Weighted cluster bounds for the infinite-U Hubbard model on a chain with four-rings, hexagons and five sites per cell at n = 2/5

Spin-½ electrons move on an infinite one-dimensional lattice with sites A, B, C, D and E in each cell, and the operators c are projected so that no site is doubly occupied. Each cell's bonds, with the far end's cell offset in brackets, are of four types:
  α: A–B, B–C
  β: A–D, C–D
  γ: D–E
  δ: A–C(1), C–A(1)
Coordination numbers are 4 for A and C, 2 for B, 3 for D, and 1 for E.

  H = −Σ_bonds t T_ij,

with T_ij = Σ_σ (c†_iσ c_jσ + h.c.) and n_i = n_i↑ + n_i↓. Here t = 1. There are n = 2/5 electrons per site, or 2 per cell, and e is the ground-state energy per site. How well do clusters of 2 to 10 sites bound e from below?

Bounds are rounded outwards (lower ones down, upper ones up), and levels are rounded down unless marked “about”. Gaps and percentages come from the printed numbers.

Single bonds. Sharing each site's terms equally among its bonds writes H − μ Σ n_i, with μ = −1.8, as a sum of two-site operators h.
  α, 2 per cell (1 = A, 2 = B): h = −T_12 + 0.45 n_1 + 0.9 n_2. With N = 0 to 2 electrons the lowest levels are 0, −0.35 and 1.35.
  β, 2 per cell (1 = A, 2 = D): h = −T_12 + 0.45 n_1 + 0.6 n_2. The levels are 0, 0.525 − 0.025√1609 ≥ −0.4779 and 1.05.
  γ, 1 per cell (1 = D, 2 = E): h = −T_12 + 0.6 n_1 + 1.8 n_2. The levels are 0, 1.2 − 0.2√34 ≥ 0.0338 and 2.4.
  δ, 2 per cell (1 = A, 2 = C): h = −T_12 + 0.45(n_1 + n_2). The levels are 0, −0.55 and 0.9.
A cell has ⟨Σ n_i⟩ = 2, so e ≥ [2 × (−0.35) + 2 × (−0.4779) + 0 + 2 × (−0.55) − 1.8 × 2]/5 ≥ −1.2712.

Upper bounds come from trial states. Uncorrelated sites, filled at random, have energy 0. A Fermi sea with one fixed spin direction on each site (a net spin of 0.20 per site) gives e ≤ −0.6626. Matrix-product states of bond dimension 16, 40 and 100 give e ≤ −0.6921, −0.7042 and −0.7058. A gap is the distance from a lower bound to −0.7058, relative to the energy 0.7058 gained over the uncorrelated sites.

Anderson's clusters. Averaging a ground state over the lattice's symmetries keeps its energy and gives equivalent terms equal means. The equivalent sites are A ~ C. So if a cluster operator h has the same total coefficient, for each type of term, as one cell of H − μ Σ n_i, then 5e − 2μ = ⟨h⟩, which is at least the lowest level λ of h over all sectors of particle number and Sᶻ. Each bound has its own best μ, and a cluster's means refer to a mixture of the lowest states of h with the right density. Several clusters (I, II, …) may share h, and then their λ add. In equal sharing, each of them counts once for every symmetric copy that it has per cell. The table gives the lower bound on e when each total is shared equally, and when the shares are optimized. Sites are named by position, so B1 is site B of cell 1.
row | sites | shape | bonds | largest sector | equal weights | optimized | gap | seconds
(a) | A0 B0 D0; A0 D0 E0; A0 B0 C1 | path; path; path | 1α 1β; 1β 1γ; 1α 1δ | 6 | −1.0040 | −0.9950 | 41% | <0.1
(b) | A0 D0 E0; A0 B0 C1 | path; path | 1β 1γ; 1α 1δ | 6 | −1.0129 | −1.0099 | 43% | <0.1
(c) | A0 B0 D0 E0; A0 B0 C0 A1 | path; path | 1α 1β 1γ; 2α 1δ | 12 | −1.0430 | −0.9718 | 38% | <0.1
(d) | A0 B0 D0 E0 C1 | tree | 1α 1β 1γ 1δ | 30 | −0.8973 | −0.8902 | 26% | <0.1
(e) | A0 B0 C0 D0 E0 A1 | 4-ring, two dangling sites | 2α 2β 1γ 1δ | 90 | −0.8757 | −0.8443 | 20% | <0.1
(f) | A0 B0 C0 D0 E0 A1 C1 | 4-ring, three dangling sites | 2α 2β 1γ 2δ | 210 | −0.8305 | −0.8296 | 18% | <0.1
(g) | A0 A1 B1 C1 D1 E1 A2 | 4-ring, three dangling sites | 2α 2β 1γ 2δ | 210 | −0.8116 | −0.7860 | 11% | 0.1
(h) | A0 B0 C0 D0 E0 A1 B1 C1 | 4-ring, two 6-rings, one dangling site | 4α 2β 1γ 2δ | 560 | −0.7979 | −0.7952 | 13% | 0.2
(i) | A0 C0 A1 B1 C1 D1 E1 A2 | 4-ring, four dangling sites | 2α 2β 1γ 3δ | 560 | −0.7948 | −0.7804 | 11% | 0.3
(j) | A0 B0 C0 D0 E0 A1 B1 C1 D1 | two 4-rings, four 6-rings, one dangling site | 4α 4β 1γ 2δ | 1680 | −0.7971 | −0.7797 | 10% | 0.7
(k) | A0 C0 A1 B1 C1 D1 E1 A2 C2 | 4-ring, five dangling sites | 2α 2β 1γ 4δ | 1680 | −0.7739 | −0.7682 | 8.8% | 0.5
(l) | A0 B0 C0 D0 E0 A1 B1 C1 D1 E1 | two 4-rings, four 6-rings, two dangling sites | 4α 4β 2γ 2δ | 4200 | −0.7766 | −0.7766 | 10% | 0.8
(m) | A0 B0 C0 A1 B1 C1 D1 E1 A2 C2 | 4-ring, two 6-rings, three dangling sites | 4α 2β 1γ 4δ | 4200 | −0.7829 | −0.7560 | 7.1% | 5
With equal weights (c), (j), (l) and (m) each lose to some smaller cluster. Optimized, (k) with 9 sites beats every equal-weight row. At equal size, optimized (i) beats (h), (k) beats (j) and (m) beats (l) despite having fewer bonds.

Number the sites as listed, from 1. Row (a) has bonds α 12, β 13 in I, β 12, γ 23 in II and α 12, δ 13 in III. Its optimized weights, at μ = −0.1, round to
  h on I = −0.53 T_12 − 0.71 T_13 + 0.13 n_1 + 0.03 n_2 − 0.06 n_3.
  h on II = −1.29 T_12 − T_23 − 0.17 n_1 + 0.16 n_2 + 0.1 n_3.
  h on III = −1.47 T_12 − 2 T_13 + 0.37 n_1 − 0.13 n_3 + 0.07 n_2.
With 0, 1, 2, … electrons the lowest levels are about 0.00, −0.840, −0.842, 0.10 on I; 0.00, −1.596, −1.597, 0.09 on II; 0.00, −2.338, −2.338, 0.31 on III. The proved minima give e ≥ [−0.8416 − 1.5966 − 2.3385 − 0.1 × 2]/5 ≥ −0.9954. A separate certificate, not shown, has less rounded coefficients, and its own minima over all particle numbers give −0.9950.

Row (d) has bonds α 12, β 13, γ 34, δ 15. Its optimized weights, at μ = −0.15, round to
  h = −2 T_12 − 2 T_13 − T_34 − 2 T_15 + 0.6 n_1 − 0.3 n_5 + 0.15 n_2 + 0.15 n_3 + 0.15 n_4.
The levels are about 0.00, −3.24, −4.151, −4.138, −3.08, 0.75. The proved minimum gives e ≥ [−4.1510 − 0.15 × 2]/5 = −0.8902.

Row (e) has bonds α 12 23, β 14 34, γ 45, δ 36. Its optimized weights, at μ = −0.39, round to
  h = −0.39 T_12 − 1.61 T_23 − 0.43 T_14 − 1.57 T_34 − T_45 − 2 T_36 − 0.07 n_1 + 0.72 n_3 + 0.13 n_6 + 0.39 n_2 + 0.39 n_4 + 0.39 n_5.
The levels are about 0.00, −2.61, −3.441, −3.442, −2.99, −1.64, 1.95. The proved minimum gives e ≥ [−3.4420 − 0.39 × 2]/5 = −0.8444. A separate certificate with less rounded coefficients gives −0.8443.

Row (k) has bonds α 34 45, β 36 56, γ 67, δ 15 23 39 58. In its certificate, at μ = −0.44, h is the sum over rows of the coefficient times the average of the operators.
operators | equal share | mean at equal shares (uncertified) | optimized coefficient, rounded
n_i on A and C, total 0.88:
  n_1, n_2, n_8, n_9 | 2/3 | 0.30 | 0.18
  n_3, n_5 | 1/3 | 0.49 | 0.7
The terms that leave no choice add −2(T_34 + T_45)/2 − 2(T_36 + T_56)/2 − T_67 − 2(T_15 + T_23 + T_39 + T_58)/4 + 0.44 n_4 + 0.44 n_6 + 0.44 n_7.
The levels are about 0.00, −1.86, −2.79, −2.961, −2.961, −2.87, −2.68, −1.99, −0.42, 2.20. The proved minimum gives e ≥ [−2.9606 − 0.44 × 2]/5 ≥ −0.7682. Equal weights let ⟨n_3⟩ exceed ⟨n_1⟩ by 0.19, and the optimum brings both to about 0.45.

Reweighting (k) gains 0.0057, or 8.4% of its gap at equal weights.

The gap 0.0624 of (k) splits among the terms of H by the difference of their uncertified means:
term | coefficient per site | mean in the bound | in the best trial state | part of the gap
T_ij on α bonds | −0.4 | 0.580 | 0.602 | −0.009
T_ij on β bonds | −0.4 | 0.516 | 0.529 | −0.005
T_ij on γ bonds | −0.2 | 0.630 | 0.650 | −0.004
T_ij on δ bonds | −0.4 | 0.510 | 0.310 | 0.080

Result: −0.7560 ≤ e ≤ −0.7058, a gap of 7.1%. The lower bound comes from row (m), by a separate certificate that is not shown. The best mean-field energy found, −0.6626, is too high by 0.0432 to 0.0934.